Diffusion coefficient of a lattice gas whose particles have two internal states

Each site of an infinite chain is empty (0) or holds one particle, in state X or Y. Strings of adjacent sites change at these rates, which add where two rules make the same change:
X0 ⇌ 0X: 1 both ways
XY ⇌ YX: 2 both ways
X ⇌ Y: 2 both ways
XY ⇌ YY: 1 both ways
YX ⇌ YY: 1 both ways
In equilibrium the sites are independent, and 0, X, Y have probabilities 1/3, 1/3, 1/3. Particles are conserved, so there is no gap: if nothing else is conserved, hydrodynamics predicts that a wave of small wave number k relaxes at the rate Dk². Bound the Green–Kubo coefficient D.

Bounds are rounded outwards (lower ones down, upper ones up). Percentages come from the printed bounds, and the one after “at least” is rounded down.

The density is 2/3, and the particle number's variance per site is χ = 2/9. By the Varadhan–Spohn formula, Dχ is the infimum of ΣPc(d + δG)². The sum is over the forward moves, of probability P, rate c and particle displacement d, and δG is the change in any weighted count G of local patterns. G = 0 gives Dχ ≤ (1/9) = 1/9, so D ≤ 1/2.

Upper bounds. Let N count a pattern, with * for any site. Scaling one count optimally removes b²/A, where b = ΣPc·d·δG and A = ΣPc·δG². For G = N(XY) − N(YX), the flux Pc splits by (d, δG), apart from (0, 0), as (0, −2): 2/81, (0, −1): 23/81, (0, 1): 5/27, (1, 0): 4/81, (1, 1): 4/81, (1, 2): 1/81. The distinct gains from a pattern of up to 3 sites that contains no 0, alone or less its mirror image:
G | b | A | D ≤
N(XY) | 1/27 | 46/81 | 0.4892
N(XXY) | 1/81 | 196/729 | 0.4975
N(XYY) | 1/81 | 238/729 | 0.4979
N(XY) − N(YX) | 2/27 | 2/3 | 0.4630
N(XXY) − N(YXX) | 2/81 | 70/243 | 0.4905
N(XYY) − N(YYX) | 2/81 | 10/27 | 0.4926
Together, N(XY) − N(YX) and N(XXY) − N(YXX) have A = [[162,30], [30,70]]/243 and b = (2/27, 2/81). The weights −A⁻¹b = (−3/29, −6/145) remove b·A⁻¹b, and give D ≤ 0.4610.

Lower bounds. Take other reversible rates a, of either sign, on the same moves, such that forward minus backward rates in a window equal h(window less its last site) − h(window less its first). Then ΣPa·δG = 0 for every G, and Cauchy–Schwarz gives Dχ ≥ (ΣPad)²/Σ(Pa²/c).
With each rule padded to 2 sites (an odd extra site goes on the right), take a = 4 for X0→0X (c = 1), 3 for XY→YX (c = 2), 1 for XY→YY (c = 3), −1 for YX→YY (c = 1), and otherwise 0. Here c counts only the rules as padded. Then h = 4[X], where brackets test a pattern. So Dχ ≥ (4/9)²/(131/54), and D ≥ 48/131.
With each rule padded to 3 sites (an odd extra site goes on the right), take a = 11 for X00→0X0 (c = 1), 11 for X0X→0XX (c = 1), 11 for X0Y→0XY (c = 1), 3 for XY0→YX0 (c = 2), 2 for XYX→YXX (c = 2), 2 for XYY→YXY (c = 2), 4 for 0XX→0YX (c = 2), 4 for 0XY→0YY (c = 2), −4 for XX0→XY0 (c = 2), −4 for YX0→YY0 (c = 3), −1 for YXX→YYX (c = 3), −1 for YXY→YYY (c = 3), 1 for XYX→YYX (c = 1), 1 for XYY→YYY (c = 1), and otherwise 0. Here c counts only the rules as padded. Then h = 11[X*] − 4[XX] − 4[XY] + 4[YX] + 4[YY]. So Dχ ≥ (11/9)²/(269/18), and D ≥ 121/269.

Optimizing over all patterns, or all such rates, within a window:
sites | independent choices of a | D ≥ | D ≤ | seconds
2 | 2 | 0.3666 | 0.4630 | <0.01
3 | 6 | 0.4499 | 0.46040 | 0.01
4 | 19 | 0.4559 | 0.46021 | 0.06
5 | 55 | 0.45959 | 0.46020 | 0.8
6 | 168 | 0.45997 | – | 1

So 0.45997 ≤ D ≤ 0.46020, a width of 0.050% of the upper bound. The uncorrelated estimate G = 0 is too high by at least 8.6%. With the same rates at other densities (a on 5 sites, G on 4):
density | bound from G = 0 | D ≥ | D ≤
2/11 | 0.5000 | 0.4903 | 0.4904
2/5 | 0.5000 | 0.4774 | 0.4777
6/7 | 0.5000 | 0.4451 | 0.4464
18/19 | 0.5000 | 0.4377 | 0.4393